Two proposed lower bounds for three attracting masses, 1, 5 and 9

In the 3D continuum (ħ = 1), three particles with masses 1, 5 and 9 have
H = p₁²/2 + p₂²/10 + p₃²/18 − 2/r₁₂ − 5/r₁₃ − 2/r₂₃.
E is the bottom of the spectrum at zero total momentum.
Test these claims.
(a) E is concave in the inverse masses and couplings, so they may be replaced by their means, 59/135 and 3. Hall and Post's bound then gives E ≥ −(9/8)·3²/(59/135).
(b) The local energy of exp(−5r₁₂/6 − 9r₁₃/4 − 45r₂₃/14) is at least its value for a large triangle, where the 1/r terms vanish and no cosine exceeds 1: E ≥ (−5/3 − 45/4 − 45/7 − 15/2 − 15/7 − 45/14)/4.

Final and intermediate bounds are rounded outwards (lower ones down, upper ones up) unless marked otherwise, with their coefficients rounded in the safe direction. The gap comes from the printed bounds.

1. A trial state. Any state's mean energy bounds E from above. Put r₁₂ = x + y, r₁₃ = x + z, r₂₃ = y + z, with volume r₁₂r₁₃r₂₃ dx dy dz. For the weight exp(−αx − βy − γz), let Π = αβγ. In units of 1/Π³, the overlap (the integral of 1) is 2(α + β + γ)(αβ + αγ + βγ) − 4Π, and the integral of 1/r₁₂ is 2α²β² + (α + β + γ)Π. By parts, ψ = e^(−F) has ⟨p²⟩ = ⟨∇²F⟩/2. Take ψ = exp(−r₁₂/2 − 3r₁₃/2 − 5r₂₃/2).
ψ² has (α, β, γ) = (4, 6, 8), Π = 192 and overlap 2·18·104 − 4·192 = 2976. 1/r₁₂ gives 2·24² + 3456 = 4608, 1/r₁₃ gives 2·32² + 3456 = 5504 and 1/r₂₃ gives 2·48² + 3456 = 8064.
Then p₁² gives (1/2)·4608 + (3/2)·5504 = 10560, p₂² gives (1/2)·4608 + (5/2)·8064 = 22464 and p₃² gives (3/2)·5504 + (5/2)·8064 = 28416. The kinetic energy is (1/2)·10560 + 0.1·22464 + (1/18)·28416 = 136576/15 and the net attraction is 2·4608 + 5·5504 + 2·8064 = 52864.
Multiplying the exponents by λ gives ⟨H⟩ ≤ 3.0595λ² − 17.763λ. At λ ≈ 2.903, E ≤ −17.763²/(4·3.0595) ≤ −25.78.

2. A bound that holds. Each of these momenta is conjugate to its pair's separation, and is squared using p₁ + p₂ + p₃ = 0:
k₁₂ = 2p₁/3 − p₂/3, k₁₂² = 2p₁²/3 + p₂²/3 − 2p₃²/9
k₁₃ = 7p₁/8 − p₃/8, k₁₃² = 7p₁²/8 − 7p₂²/64 + p₃²/8
k₂₃ = 2p₂/3 − p₃/3, k₂₃² = −2p₁²/9 + 2p₂²/3 + p₃²/3
The kinetic energy is at least 0.196k₁₂² + 0.454k₁₃² + 0.126k₂₃², term by term:
p₁²: (2/3)·0.196 + (7/8)·0.454 − (2/9)·0.126 ≤ 1/2
p₂²: (1/3)·0.196 − (7/64)·0.454 + (2/3)·0.126 ≤ 0.1
p₃²: −(2/9)·0.196 + (1/8)·0.454 + (1/3)·0.126 ≤ 1/18
As ak² − g/r ≥ −g²/(4a), E ≥ −(4/0.196 + 25/0.454 + 4/0.126)/4 ≥ −26.81.

3. The claims.
(a) comes to −23.17 (rounded down), and is false: the trial state lies at least 2.61 below it. Concavity runs the other way: the symmetric system is the mean of the six relabellings of this one, so its energy is at least E.
(b) comes to −8.06 (rounded down), and is false: the trial state lies at least 17.72 below it. Those exponents are half the cusp values, so −1/r₁₂ − 5/(2r₁₃) − 1/r₂₃ is left over and the local energy has no lower bound.

Result: −26.81 ≤ E ≤ −25.78. The gap is 4.0% of the trial state's total binding, 25.78.